A screened interlayer exciton

For layers 3 apart with screening length r₀ = 10, the attraction is modelled as v = ∫₀^∞ e^(−t) dt/√(r² + 9 + 100t²). In excitonic units the relative motion in the continuum plane has H = −½∇² + V, with V = −v. Enclose E, the second level with angular momentum m = 0.

Bounds are rounded outwards (lower ones down, upper ones up), and coefficients so as to lower each tangent and raise the parabola. Gaps and percentages come from the printed numbers.

Near 0, v ≈ 0.1565, and far out v ≈ 1/r − 104.5/r³. Since V ≥ −1/r, the Coulomb level with one node, n = 3/2, gives E ≥ −1²/(2·1.5²) = −2/9. V is convex in 1/r, so it lies above its tangent at r = 6.7, −0.0423 − 0.3421/r. Hence E ≥ −0.0423 − 0.3421²/(2·1.5²) ≥ −0.0684. V is concave in r², so it lies below the parabola −0.0756 + 0.0000926r² that touches at r = 15. Its frequency is ω = √0.0001852, so E ≤ −0.0756 + 3ω ≤ −0.0347.

Some values, each from the unrounded v:
r | r·v | V | tangent | parabola
0.4 | 0.0623 | −0.156 | −0.898 | −0.0756
1 | 0.152 | −0.152 | −0.384 | −0.0755
3 | 0.390 | −0.130 | −0.156 | −0.0748
7 | 0.637 | −0.0910 | −0.0912 | −0.0711
10 | 0.732 | −0.0732 | −0.0765 | −0.0663
20 | 0.873 | −0.0437 | −0.0594 | −0.0386
30 | 0.926 | −0.0309 | −0.0537 | 0.00774
70 | 0.981 | −0.0140 | −0.0472 | 0.378

Temple's E ≥ ⟨H⟩ − variance/(ρ − ⟨H⟩) needs a floor ρ under all but two levels of m = 0. The tangent at r = 12, with n = 5/2, gives −0.01881 − 0.5492²/(2·2.5²) ≥ −0.04294. Counting nodes in a staircase below V gives ρ = −0.0286.

Lehmann's and Ritz's bounds from (1 + αr)exp(−αr), with a geometric sequence of α chosen afresh in each row. The moments (uncertified) are Ritz's, and the variance is that of the mixture with the highest Temple bound. Gaps are relative to the binding at the best upper bound.
functions | first α | ratio | ⟨r⟩ | ⟨v⟩ | variance | lower | upper | gap/binding | seconds, given the α
2 | 0.2 | 1.2 | 15.1 | 0.0620 | 4.7e-5 | −0.0491 | −0.0464 | 0.057 | 0.1
3 | 0.24 | 1.3 | 13.4 | 0.0669 | 5.2e-7 | −0.047234 | −0.047206 | 5.9e-4 | 0.03
4 | 0.2 | 1.2 | 13.2 | 0.0674 | 3.9e-6 | −0.047235 | −0.047214 | 4.4e-4 | 0.04
6 | 0.2 | 1.2 | 13.1 | 0.0676 | 1.1e-8 | −0.04722627 | −0.04722569 | 1.2e-5 | 0.05
9 | 0.2 | 1.2 | 13.1 | 0.0676 | 2.7e-10 | −0.047225779 | −0.047225767 | 2.5e-7 | 0.07

So −0.047225779 ≤ E ≤ −0.047225767. Half of the variance comes from r < 2.6 with two functions, and from r < 30 with 9. Relative to the binding energy, the earlier lower bounds fall short of the best upper one by 371% (Coulomb) and 45% (tangent).

Varying r₀:
r₀ | tangent | parabola | lower | upper
3.5 | −0.1014 | −0.0451 | −0.065798 | −0.065797
7 | −0.08 | −0.0388 | −0.054016 | −0.054015
10 | −0.0684 | −0.0347 | −0.047226 | −0.047225
14 | −0.0578 | −0.0307 | −0.040811 | −0.040810
28 | −0.03873 | −0.02241 | −0.028667 | −0.028666